Weighted clusters for the spin-1/2 XY model on the martini lattice with the short diagonals of its nonagons, J = (1, 1, 1, 1), Δ = 0

Spins 1/2 sit on the infinite martini lattice with the short diagonals of its nonagons. Its 2D cell has four sites (A, B1 to B3), and B1(0,1) is B1 shifted by (0,1) cells. Each cell's 15 bonds form four symmetry classes:
class 1, J₁ = 1: B1–B2, B1–B3, B2–B3 (making triangles)
class 2, J₂ = 1: A–B1(0,1), A–B2(1,0), A–B3 (making three-arm stars)
class 3, J₃ = 1: B1–B2(1,−1), B1–B3(0,−1), B2–B3(−1,0) (short diagonals, making triangles)
class 4, J₄ = 1: A–B1, A–B1(1,0), A–B2, A–B2(0,1), A–B3(1,0), A–B3(0,1) (short diagonals, making a connected net)
H = Σ J (SˣᵢSˣⱼ + SʸᵢSʸⱼ + Δ SᶻᵢSᶻⱼ) counts each bond once, with Δ = 0 and ħ = 1. Bound the ground-state energy per site, e.

Bounds are rounded outwards (lower ones down, upper ones up), and a tiny safety margin can shift even round values. Gaps and percentages come from the printed numbers.

Let t₁, t₂, t₃, t₄ be the means of ⟨SˣSˣ + SʸSʸ⟩ over each class and z₁, z₂, z₃, z₄ those of ⟨SᶻSᶻ⟩ over each class. Then e = 0.75 t₁ + 0.75 t₂ + 0.75 t₃ + 1.5 t₄. One bond splits by its total Sᶻ, with levels −0.5, 0.5, 0. Term by term, e ≥ −(15/4) × 0.5 = −1.8750.

Any state bounds e from above. These repeat a unit along the given cell vectors, perhaps with commuting or disjoint gates on top, so that interval arithmetic can evaluate them on the infinite lattice.
optimized unit | repeated by | e ≤
24 unentangled spins | (3,−6) (1,0) | −0.3639
24 spins with 90 commuting gates exp(−iθSᶻSᶻ), one a bond, in local axes | (3,−6) (1,0) | −0.4027
two 12-site clusters | (3,−6) (1,0) | −0.3923
two 12-site clusters joined by five 4-site and one 3-site gate | (3,−6) (1,0) | −0.4050

For Anderson's cluster bound, spread one cell's total couplings, 3 for t₁, 3 for t₂, 3 for t₃, 6 for t₄, 0 for z₁, 0 for z₂, 0 for z₃ and 0 for z₄, over the matching terms in a cluster, to make an operator W. Averaged over its symmetry copies, ⟨W⟩ = 4e in the ground state, so e ≥ λ/4 for its lowest eigenvalue λ. The weights can be tuned, and other terms added with weights that cancel over equivalent places, since neither changes that average. These are six of 50 clusters tried with tuned weights, each the best trade-off of bound and simplicity in its size range, except V, picked as a weaker contrast:
I, A with five of its nine neighbours: A, B1(0,1), B3, B2(1,0), B2(0,1), B3(0,1)
II, A with seven of its nine neighbours: A, B1(0,1), B3, B2(1,0), B1, B1(1,0), B2, B3(1,0)
III, A with its nine neighbours: A, B3, B1(0,1), B2(1,0), B1, B2, B1(1,0), B2(0,1), B3(1,0), B3(0,1)
IV, A with its nine neighbours and two further sites: A, B1(0,1), B3, B2(1,0), B1, B1(1,0), B2, B3(1,0), B2(0,1), B3(0,1), A(0,−1), A(1,−1)
V, a triangle with six of its eleven neighbours and three further sites: A, B3, B1(0,1), B2, B2(0,1), B1, B3(0,1), A(−1,0), A(−1,1), B2(−1,1), B1(−1,1), B3(−1,1)
VI, A with its nine neighbours and four further sites: A, B1(0,1), B3, B2(1,0), B1, B1(1,0), B2, B3(1,0), B2(0,1), B3(0,1), A(0,−1), A(1,−1), A(0,1), A(−1,1)

The table has certified lower bounds on e, with the number of free weights in brackets. The gap is from a row's best bound to the best trial state's energy, relative to that energy's magnitude, 0.4050.
cluster | sites | bonds by class | equal weights | tuned weights | added pair terms | added four-site terms | gap | seconds
I | 6 | 3+3+3+2 | −0.7482 | −0.5588 (6) | none free | −0.5556 (9) | 37% | 0.2
II | 8 | 6+3+3+4 | −0.5969 | −0.5114 (10) | −0.5113 (14) | −0.5049 (82) | 25% | 0.9
III | 10 | 9+3+3+6 | −0.5217 | −0.4952 (2) | none free | none free | 22% | 0.6
IV | 12 | 9+5+3+10 | −0.5764 | −0.4802 (22) | −0.4747 (42) | not run | 17% | 6
V | 12 | 9+6+3+12 | −0.6546 | −0.5848 (4) | none free | not run | 44% | 0.9
VI | 14 | 9+7+3+14 | −0.5696 | −0.4732 (28) | −0.4672 (64) | not run | 15% | 34
On VI, tuned weights close 59% of the gap from −0.5696 and added pair terms 3.6%. The 10 sites of III beat the 12 of V by 0.0896.

Number the sites of III from 1 to 10. Each row's terms share its weight evenly.
for | terms | equal weight | mean in a ground state of that W | tuned weight
t₁ | 2–5, 2–6, 3–8, 3–10, 4–7, 4–9 | 2 | 0.051 | 1.14
t₁ | 5–6, 7–9, 8–10 | 1 | 0.233 | 1.86
t₂ | 1–2, 1–3, 1–4 | 3 | −0.090 | 3
t₃ | 2–3, 2–4, 3–4 | 3 | −0.164 | 3
t₄ | 1–5, 1–6, 1–7, 1–8, 1–9, 1–10 | 6 | −0.277 | 6
z₁ | 2–5, 2–6, 3–8, 3–10, 4–7, 4–9 | 0 | 0.013 | 0.41
z₁ | 5–6, 7–9, 8–10 | 0 | 0.017 | −0.41
z₂ | 1–2, 1–3, 1–4 | 0 | −0.012 | 0
z₃ | 2–3, 2–4, 3–4 | 0 | −0.082 | 0
z₄ | 1–5, 1–6, 1–7, 1–8, 1–9, 1–10 | 0 | −0.036 | 0
Equal weights let t₁ be 0.051 on 2–5 but 0.233 on the equivalent 5–6. Tuning gives these two terms the weights 0.19 and 0.62, and both means become 0.017 in a mixture of the tuned W's lowest states. For total Sᶻ = 0, 1, 2, 3, 4, W's lowest levels are −1.9812, −1.9631, −1.8874, −1.7454, −1.2256, and no other sector goes below the least of them. With these rounded weights, interval Cholesky factorization proves W ≥ −1.9813, so e ≥ −0.4954. The table's −0.4952 comes from a separate certificate, with the weights tuned to seven decimals.

The best lower bound is the table's entry for VI with added pair terms, whose certificate isn't printed. So −0.4672 ≤ e ≤ −0.4050, which is 0.0411 to 0.1033 below the unentangled state's −0.3639. Diagonalizing 16 sites with periods (2,−2) (1,1) gives an uncertified −0.4174.
uncertified mean | optimum of cluster VI | best trial state | difference × coefficient in e
t₁ | −0.0219 | 0.0131 | 0.0263
t₂ | −0.0926 | −0.0796 | 0.0098
t₃ | −0.1486 | −0.1219 | 0.0200
t₄ | −0.1799 | −0.1758 | 0.0062
z₁ | −0.0147 | 0.0011 | 0.0000
z₂ | −0.0194 | −0.0140 | 0.0000
z₃ | −0.0648 | −0.0348 | 0.0000
z₄ | −0.0413 | −0.0239 | 0.0000
The last column adds up to 0.0623, which differs from cluster VI's gap of 0.0622 owing to rounding.

Retuning cluster IV, without added terms, at other values of Δ gives these bounds, beside some of its uncertified means:
Δ | e ≥ | z₁ | z₂ | z₃ | z₄
−0.6 | −0.5626 | 0.25 | 0.25 | 0.25 | 0.25
−0.4 | −0.4340 | 0.01 | −0.02 | −0.06 | −0.03
−0.2 | −0.4553 | −0.005 | −0.02 | −0.07 | −0.03
0.2 | −0.5082 | −0.02 | −0.02 | −0.07 | −0.04
0.4 | −0.5394 | −0.02 | −0.02 | −0.08 | −0.05
0.8 | −0.6113 | −0.02 | −0.02 | −0.08 | −0.07
Used as a trial state at another Δ, the original ground state has energy e + (0.75 z₁ + 0.75 z₂ + 0.75 z₃ + 1.5 z₄)(Δ), which can't be below that row's bound. Since e ≤ −0.4050, Δ = 0.8 gives 0.75 z₁ + 0.75 z₂ + 0.75 z₃ + 1.5 z₄ ≥ (−0.6113 + 0.4050)/0.8 ≥ −0.258 and Δ = −0.4 gives 0.75 z₁ + 0.75 z₂ + 0.75 z₃ + 1.5 z₄ ≤ (−0.4340 + 0.4050)/(−0.4) ≤ 0.073.